The 3dπ level of an electron and the charges 5 and −2 at R = 2.5 bohr

An electron in ℝ³ has H = −½Δ − 5/r_A + 2/r_B in atomic units, with A and B fixed 2.5 apart. In ξ = (r_A+r_B)/2.5 and η = (r_B−r_A)/2.5, 3dπ has axial angular momentum m = 1, no node in ξ and one node in η. We enclose the 3dπ eigenvalue E.

Bounds are rounded outwards (lower ones down, upper ones up). Gaps and percentages come from the printed numbers, unless stated otherwise.

At R = 0 the level is the 3d state of charge 3, at −1/2. At large R, 3dπ becomes A's n = 3 parabolic state with n₁ = 0, n₂ = 1, at −25/18.

With E = −(8/25)p², 2r_Ar_B(H−E) splits into
X = −∂(ξ²−1)∂ + 1/(ξ²−1) + p²(ξ²−1) − 7.5ξ on ξ > 1 and Y = −∂(1−η²)∂ + 1/(1−η²) + p²(1−η²) − 17.5η on |η| < 1.
Let α be X's lowest eigenvalue, and β Y's second. Both grow with p, and they cancel at the p of 3dπ. So any p and λ with α ≥ λ ≥ −β prove E ≥ −(8/25)p², and the reverse inequalities prove the reverse.

For a lower bound take p = 1.415 and λ = −5.5, and put ν = 7.5/2p = 750/283 and x = 2.83(ξ−1). Expand in Laguerre functions, f = √x e^(−x/2) Σ cₖLₖ⁽¹⁾(x), whose squared norms go as the binomials C(k+1,1). X is the diagonal 5.66(k+1) − ν(ν−1) − 7.5, plus D†D with D = x d/dx + x/2 − 467/283, minus 1.415/(x+5.66). D†D is a sum of squares that link neighbouring k. The last term is −1/4 plus more squares, since f²x/(x+5.66) is the minimum of (f−d)² + xd²/5.66 over a second series d with coefficients dₖ. Dropping the squares that reach k ≥ 2 can only lower X + 5.5. It leaves a diagonal tail ≥ 10.3 and this form, exact in the proof and rounded here:
−0.9633c₀² + 9.393c₁² + (1.150c₀ + 2c₁)² + 0.25(c₀ − d₀)² + 0.5(c₁ − d₁)² + 0.08834(d₀ − d₁)².
Gaussian elimination, here and below on the exact form, gives the pivots 0.338 (d₀), 0.425 (c₀), 0.555 (d₁), 1.40 (c₁). Each negative one counts an eigenvalue under λ, and with no negative pivot, α ≥ −5.5.

On series Σ (2l+1)uₗPₗ⁽¹⁾(η) of associated Legendre functions, Y − 5.5 has the form Σ C(l+1,2)[(2l+1)(l²+l−23)uₗ² + 17.5(l+2)(uₗ−uₗ₊₁)² + 2.002225(l+2)(l+3)(uₗ−uₗ₊₂)²/(2l+3)]. Dropping the squares that reach l ≥ 8 leaves a tail ≥ 49 and this symmetric 7×7 band matrix:
l | diagonal | to l+1 | to l+2 | pivot
1 | −5.695 | −52.5 | −4.805 | −5.69
2 | 24.66 | −210 | −17.16 | 509
3 | 317.8 | −525 | −40.04 | 268
4 | 1399 | −1050 | −76.45 | 347
5 | 4212 | −1838 | −129.4 | 534
6 | 10041 | −2940 | – | 1869
7 | 16929 | – | – | 10544
With one negative pivot, β ≥ 5.5 and E ≥ −(8/25)(1.415)² ≥ −0.6408.

For an upper bound keep every square, but set the coefficients with k ≥ 2 or l ≥ 8 to zero, which can only raise α and β. At p = 1.405, λ = −5.52 and ν = 750/281, X + 5.52 gives
−1.065c₀² + 9.111c₁² + (1.169c₀ + 2c₁)² + 2(0.1690c₁)² + 0.25(c₀ − d₀)² + 0.5(c₁ − d₁)² + 0.08897(d₀ − d₁)² + 0.2669d₁²,
which is about −0.37 at (d₀, c₀, d₁, c₁) = (3, 5, 0, −1), so α < −5.52. Y − 5.52 gives Σ C(l+1,2)[(2l+1)(l²+l−23.02)uₗ² + 17.5(l+2)(uₗ−uₗ₊₁)² + 1.974025(l+2)(l+3)(uₗ−uₗ₊₂)²/(2l+3)]:
l | diagonal | to l+1 | to l+2 | pivot
1 | −5.822 | −52.5 | −4.738 | −5.82
2 | 24.12 | −210 | −16.92 | 498
3 | 316.4 | −525 | −39.48 | 264
4 | 1395 | −1050 | −75.37 | 328
5 | 4206 | −1838 | −127.6 | 313
6 | 10233 | −2940 | – | −3846
7 | 21622 | – | – | 25315
With 2 negative pivots, β < 5.52 and E < −0.6316.

Keeping N Laguerre and L Legendre terms, and tuning p, gives these bounds on E. The spreads are the distances between the two bounds on α, and on β, at the true p.
N | L | α spread | β spread | lower | upper | gap/(−E) | time
0 | 0 | – | – | −7.29 | none | – | 6 ms
2 | 3 | 0.002 | 6 | −1.04 | −0.46 | 91% | 10 ms
2 | 5 | 0.002 | 0.8 | −0.697 | −0.630 | 11% | 10 ms
2 | 7 | 0.002 | 0.003 | −0.63648 | −0.63610 | 0.060% | 10 ms
3 | 9 | 3×10⁻⁵ | 3×10⁻⁶ | −0.6361623 | −0.6361600 | 0.00036% | 10 ms
4 | 9 | 1×10⁻⁶ | 3×10⁻⁶ | −0.63616097 | −0.63616066 | 4.9×10⁻⁵% | 10 ms
5 | 11 | 1×10⁻⁷ | 6×10⁻¹⁰ | −0.6361607137 | −0.6361607058 | 1.2×10⁻⁶% | 10 ms
The first row, with no squares, solves 4p + 3.75/p − 14.0625/p² = 19.25. With long cuts but one whole group of squares omitted, the bound is −3.57 without 17.5(1−η) (461% too low), −0.797 without p²(1−η²) (25% too low), −0.702 without D†D (10% too low) and −0.6422 without the differences of the dₖ (0.95% too low).

Uncertified, the eigenfunctions of X and Y for 3dπ have ⟨ξ⟩ = 1.977, ⟨ξ²⟩ = 4.326, ⟨η⟩ = 0.333 and ⟨η²⟩ = 0.282. So ⟨1/r_A⟩ = (4/5)(1.977 + 0.333)/(4.326 − 0.282) = 0.457, ⟨1/r_B⟩ = (4/5)(1.977 − 0.333)/(4.326 − 0.282) = 0.325. Their unrounded values give ⟨−½Δ⟩ = 0.999 and, by the virial theorem, dE/dR = −0.14.

Going through the united atom's n = 3 shell, cuts that reach a gap of 0.01% before rounding give:
level | ξ, η nodes | p | N | L | E
3sσ | 2, 0 | 1.7 | 7 | 7 | [−0.94269, −0.94261]
3pσ | 1, 1 | 1.6 | 4 | 8 | [−0.77127, −0.77119]
3pπ | 1, 0 | 1.6 | 5 | 7 | [−0.87109, −0.87106]
3dσ | 0, 2 | 1.2 | 4 | 9 | [−0.43393, −0.43391]
3dπ | 0, 1 | 1.4 | 3 | 8 | [−0.63618, −0.63615]
3dδ | 0, 0 | 1.6 | 3 | 7 | [−0.77163, −0.77160]
This proves 3sσ < 3pπ < 3dδ < 3pσ < 3dπ < 3dσ.